A sum of squares for three coupled anharmonic coordinates

(a) A particle in three dimensions has H = −∇² + V with V = x⁴/4 + x²y²/4 + 2x²z² + 9y⁴ + z⁴/4 − z²/2 (ħ²/2m = 1). E₀ is its lowest energy. Enclose E₀ between a sum of squares and a Gaussian.
(b) As in (a), with V = 2x⁴ + x²y²/4 + 2x²z² + 9y⁴ + z⁴/4 − z²/2.
(c) As in (a), with V = 4x⁴ + x²y²/4 + 2x²z² + 9y⁴ + z⁴/4 − z²/2.

Bounds are rounded outwards (lower ones down, upper ones up). Gaps and percentages come from the rounded numbers as printed.

(a) For any real vector field W, H = ΣAᵢ†Aᵢ + U with Aᵢ = ∂ᵢ + Wᵢ and U = V + div W − |W|². So E₀ ≥ min U.

W = (x/2, y/2, z/2) has div W = 3/2 and |W|² = x²/4 + y²/4 + z²/4, so
  U = x⁴/4 + x²y²/4 + 2x²z² + 9y⁴ + z⁴/4 − x²/4 − y²/4 − 3z²/4 + 3/2
    = (1/4)(x² − 3y²/2 − 1/2)² + (135/16)(y² − 1/27)² + (1/4)(z² − 3/2)² + x²y² + 2x²z² + 373/432
and E₀ ≥ 373/432 > 0.86.

W = (4x/5, 11y/5, 2z/5) has div W = 17/5 and |W|² = 16x²/25 + 121y²/25 + 4z²/25, so
  U = x⁴/4 + x²y²/4 + 2x²z² + 9y⁴ + z⁴/4 − 16x²/25 − 121y²/25 − 33z²/50 + 17/5
    = (1/4)(x² + z²/2 − 32/25)² + 9(y² − 121/450)² + (3/16)(z² − 68/75)² + x²y²/4 + 7x²z²/4 + 1967/900
and E₀ ≥ 1967/900 > 2.18.

Upper bound. Let ψ² be Gaussian with variances (α, β, δ) and mean 0, so that its kinetic energy is 1/(4α) + 1/(4β) + 1/(4δ). Here ⟨V⟩ = 3α²/4 + αβ/4 + 2αδ + 27β² + 3δ²/4 − δ/2. With α = 1/3, β = 1/6 and δ = 2/3, E₀ ≤ (3/4 + 3/2 + 3/8) + (1/12 + 1/72 + 4/9 + 3/4 + 1/3 − 1/3) = 47/12 < 3.92.

So 2.18 ≤ E₀ ≤ 3.92, a gap of 44% of the zero-point energy (4.00). Numerically (uncertified) E₀ ≈ 3.750. On the same scale the lower bounds 0.86 and 2.18 miss it by 72% and 39%, and the upper by 4.3%.

(b) W = (x/2, y/2, z/2) has div W = 3/2 and |W|² = x²/4 + y²/4 + z²/4, so
  U = 2x⁴ + x²y²/4 + 2x²z² + 9y⁴ + z⁴/4 − x²/4 − y²/4 − 3z²/4 + 3/2
    = 2(x² − 3y²/16 + z²/4 − 5/16)² + (1143/128)(y² + 4z²/381 − 31/1143)² + (63/508)(z² − 659/378)² + x²y² + x²z² + x² + 8357/9072
and E₀ ≥ 8357/9072 > 0.92.

W = (3x/2, 2y, z/2) has div W = 4 and |W|² = 9x²/4 + 4y² + z²/4, so
  U = 2x⁴ + x²y²/4 + 2x²z² + 9y⁴ + z⁴/4 − 9x²/4 − 4y² − 3z²/4 + 4
    = 2(x² + 5z²/16 − 9/16)² + 9(y² − 2/9)² + (7/128)(z² − 3/7)² + x²y²/4 + 3x²z²/4 + 367/126
and E₀ ≥ 367/126 > 2.91.

Upper bound. Here ⟨V⟩ = 6α² + αβ/4 + 2αδ + 27β² + 3δ²/4 − δ/2. With α = 1/4, β = 1/6 and δ = 1/2, E₀ ≤ (1 + 3/2 + 1/2) + (3/8 + 1/96 + 1/4 + 3/4 + 3/16 − 1/4) = 415/96 < 4.33.

So 2.91 ≤ E₀ ≤ 4.33, a gap of 32% of the zero-point energy (4.48). Numerically (uncertified) E₀ ≈ 4.226. On the same scale the lower bounds 0.92 and 2.91 miss it by 74% and 29%, and the upper by 2.3%.

(c) W = (x/2, y/2, z/2) has div W = 3/2 and |W|² = x²/4 + y²/4 + z²/4, so
  U = 4x⁴ + x²y²/4 + 2x²z² + 9y⁴ + z⁴/4 − x²/4 − y²/4 − 3z²/4 + 3/2
    = 4(x² − 3y²/32 − 1/32)² + (2295/256)(y² − 7/459)² + (1/4)(z² − 3/2)² + x²y² + 2x²z² + 6841/7344
and E₀ ≥ 6841/7344 > 0.93.

W = (2x, 2y, 2z/3) has div W = 14/3 and |W|² = 4x² + 4y² + 4z²/9, so
  U = 4x⁴ + x²y²/4 + 2x²z² + 9y⁴ + z⁴/4 − 4x² − 4y² − 17z²/18 + 14/3
    = 4(x² + 7z²/32 − 1/2)² + 9(y² − 2/9)² + (15/256)(z² − 16/27)² + x²y²/4 + x²z²/4 + 778/243
and E₀ ≥ 778/243 > 3.20.

Upper bound. Here ⟨V⟩ = 12α² + αβ/4 + 2αδ + 27β² + 3δ²/4 − δ/2. With α = 3/16, β = 3/16 and δ = 5/8, E₀ ≤ (4/3 + 4/3 + 2/5) + (27/64 + 9/1024 + 15/64 + 243/256 + 75/256 − 5/16) = 71599/15360 < 4.67.

So 3.20 ≤ E₀ ≤ 4.67, a gap of 31% of the zero-point energy (4.77). Numerically (uncertified) E₀ ≈ 4.518. On the same scale the lower bounds 0.93 and 3.20 miss it by 75% and 28%, and the upper by 3.2%.